Error bounds on the inverse-distance sum at H in cis-HSiSH

HSiSH is a chain H–Si–S–H′ with dihedral angle τ (0° is cis), with z pointing from Si to S and H in the yz plane on the +y side. It has Si–H = 1.53 Å, Si–S = 2.16 Å, S–H′ = 1.36 Å, ∠HSiS = 95°, ∠H′SSi = 102° and τ = 0°. Ĥ is the Coulomb Hamiltonian of 8 electrons (24 more are frozen) in 8 orbitals: 11a′² 12a′² 3a″² 13a′² of Hartree–Fock (RHF) in cc-pVDZ, and the 4 virtual combinations closest to the STO-3G space. Its rounded integrals define a finite-basis problem, not the continuum one. Energies are in mEh, with totals counted from E(RHF) = −687.608 Eh. The Fock levels are 11a′ −556 (49% on S), 12a′ −427 (65% on S), 3a″ −395 (91% on S), 13a′ −346 (79% on Si), 4a″ 129 (91% on Si), 14a′ 318 (68% on Si), 15a′ 374 (39% on S) and 16a′ 470 (44% on Si). Percentages are uncertified weights of orbitals on atoms and, below, of vectors in excitations i → a of the RHF determinant (only the largest are listed).

ψ is the lowest of 924 ¹A′ states (in Cs), and A is the inverse-distance sum at H, Σ1/r over the active electrons, with r measured from the H nucleus (in a₀⁻¹). Operators are projected on these states. Enclose ⟨A⟩ in ψ from the means E, a and standard deviations σ, Δ of Ĥ, A in trial states φ: Ritz vectors in the Hartree–Fock determinant's Krylov spaces. A sharp floor under the second level may be used. Bounds are rounded outwards. Widths are taken from the printed bounds; other table entries, intermediate steps and diagnostics use unrounded values.

As an exception, ratios quoted in the text come from the printed numbers. Bounds on sin θ and the margin after ± are rounded up, and the worst-case cos θ down.

The one-electron matrix of A has the rounded eigenvalues 0.185, 0.189, 0.193, 0.215, 0.303, 0.304, 0.359, 1.066. Filling the unrounded ones from either end with 4 pairs gives A₋ = 1.56 ≤ A ≤ A₊ = 4.07. Shell by shell, RHF gives 2×0.3399 (11a′) + 2×0.3691 (12a′) + 2×0.1966 (3a″) + 2×0.3435 (13a′) ≈ 2.498. The determinant's Δ² = 2×0.184² (12a′ → 16a′) + 2×0.168² (13a′ → 16a′) + 2×0.142² (11a′ → 16a′) + 2×0.119² (12a′ → 15a′) + 2×0.0947² (11a′ → 15a′) + 2×0.0900² (13a′ → 15a′) + … ≈ 0.496², and its σ² = 193² is 16% 11a′² → 15a′², 8.0% 11a′ 12a′ → 15a′ 16a′ and 7.8% 12a′ 3a″ → 4a″ 14a′. The second ¹A′ level (85% 3a″ → 4a″), rounded down, is β = 232. A verified Cholesky factorization of Ĥ − β plus a rank-one term proves that only ψ lies below it (this step needs the whole matrix, and is not timed below).

Write ψ = φ cos θ + χ sin θ, with χ ⊥ φ. Any admixture of levels above β adds to the spread of φ's energy, so (Temple, Eckart) tan θ ≤ σ/(β − E), which for Krylov 2 is 63.07/(232 + 31.2): at worst, sin θ = 0.2331 and cos θ = 0.9724. If B ⪰ 0 has mean b in φ, Cauchy–Schwarz gives ⟨B⟩ ≥ ⟨ψ|B|φ⟩²/b ≥ (b cos θ − Δ sin θ)²/b for a positive bracket (Weinhold). Here a = 2.501 and Δ = 0.4595. For B = A − 1.56 the bracket is 0.941×0.9724 − 0.4595×0.2331 = 0.808, so ⟨A⟩ ≥ 1.56 + 0.808²/0.941 ≈ 2.25. For B = 4.07 − A the bracket is 1.569×0.9724 − 0.4595×0.2331 = 1.419, so ⟨A⟩ ≤ 4.07 − 1.419²/1.569 ≈ 2.79. Without Δ, the bound a ± (A₊ − A₋) sin θ = 2.501 ± 0.586 is 2.2 times as wide.

The same steps for each trial state, with the milliseconds taken to find it, give:
φ | dimension | ms | E | σ | a | Δ | sin θ ≤ | lower | upper
RHF | 1 | <0.1 | 0.0 | 193 | 2.498 | 0.496 | 0.639 | 1.73 | 3.57
Krylov 2 | 2 | 0.8 | −31.2 | 63.1 | 2.501 | 0.459 | 0.234 | 2.25 | 2.79
Krylov 4 | 4 | 2 | −34.7 | 27.4 | 2.506 | 0.456 | 0.103 | 2.40 | 2.62
Krylov 6 | 6 | 3 | −35.2 | 14.2 | 2.509 | 0.458 | 0.0529 | 2.45 | 2.57
Krylov 8 | 8 | 3 | −35.3 | 5.09 | 2.510 | 0.458 | 0.0191 | 2.491 | 2.528
Krylov 12 | 12 | 5 | −35.3 | 1.02 | 2.5095 | 0.458 | 0.00383 | 2.5059 | 2.5130
Krylov 16 | 16 | 6 | −35.3 | 0.0995 | 2.50959 | 0.458 | 0.000373 | 2.50925 | 2.50994

The RHF value, 2.498457, is first excluded by Krylov 12, and Krylov 16 proves that correlation in this space raises ⟨A⟩ by 0.01079 to 0.01149 a₀⁻¹. The width at Krylov 16 is 6.2% of 0.0111, the distance from RHF's 2.4985 to the uncertified true 2.5096.

Diagonalization (uncertified) gives E₀ = −35.32 and ⟨A⟩ = 2.509612, and locates the slack. For some of the trial states, the table compares the bound on sin θ that an exact E₀ would allow with the true value, and then shows what the error χ is made of and how much it changes ⟨A⟩:
φ | E − E₀ | Eckart's √((E − E₀)/(β − E₀)) | true sin θ | χ | cosine of χ and (A − a)φ | linear term, sin 2θ ⟨χ, Aφ⟩ | ⟨A⟩ − a
Krylov 2 | 4.2 | 0.13 | 0.087 | 49% doubles | 0.10 | 0.0083 | 0.0087
Krylov 4 | 0.66 | 0.050 | 0.038 | 68% singles | 0.093 | 0.0032 | 0.0033
Krylov 6 | 0.14 | 0.023 | 0.018 | 84% singles | 0.046 | 0.00073 | 0.00077
Krylov 8 | 0.029 | 0.011 | 0.0087 | 78% singles | 0.0075 | 6.0×10⁻⁵ | 6.6×10⁻⁵
Krylov 12 | 0.00068 | 0.0016 | 0.00095 | 54% doubles | 0.16 | 0.00014 | 0.00014

At Krylov 4, the bound on sin θ is 2.7 times the truth: it allows for an error only 267 above E₀, while the root-mean-square excitation is 716.

With Krylov 16's sin θ ≤ 0.000373, the same quantity at some other places is bounded too:
place | range | RHF | a | Δ | lower | upper
Si | [1.9, 4.62] | 2.6617 | 2.68031 | 0.251 | 2.68012 | 2.68051
S | [1.83, 5.06] | 3.6866 | 3.66791 | 0.358 | 3.66764 | 3.66818
H′ | [1.51, 4.28] | 2.7072 | 2.71384 | 0.455 | 2.71350 | 2.71419

This proves the order H < Si < H′ < S.

Varying Si–S, with new orbitals, Krylov 16 gives:
Si–S | β − E | σ | sin θ ≤ | range | a | Δ | lower | upper
1.90 Å | 332 | 0.0413 | 0.000125 | [1.67, 4.29] | 2.80102 | 0.480 | 2.80090 | 2.80115
2.16 Å | 267 | 0.0995 | 0.000373 | [1.56, 4.07] | 2.50959 | 0.458 | 2.50925 | 2.50994
2.50 Å | 202 | 0.307 | 0.00153 | [1.41, 3.89] | 2.2279 | 0.435 | 2.2266 | 2.2293
2.90 Å | 149 | 1.10 | 0.00734 | [1.26, 3.84] | 2.058 | 0.427 | 2.051 | 2.064
3.50 Å | 106 | 0.928 | 0.00877 | [1.08, 3.83] | 1.927 | 0.428 | 1.919 | 1.935

So ⟨A⟩ falls at each step from 1.90 Å to 3.50 Å.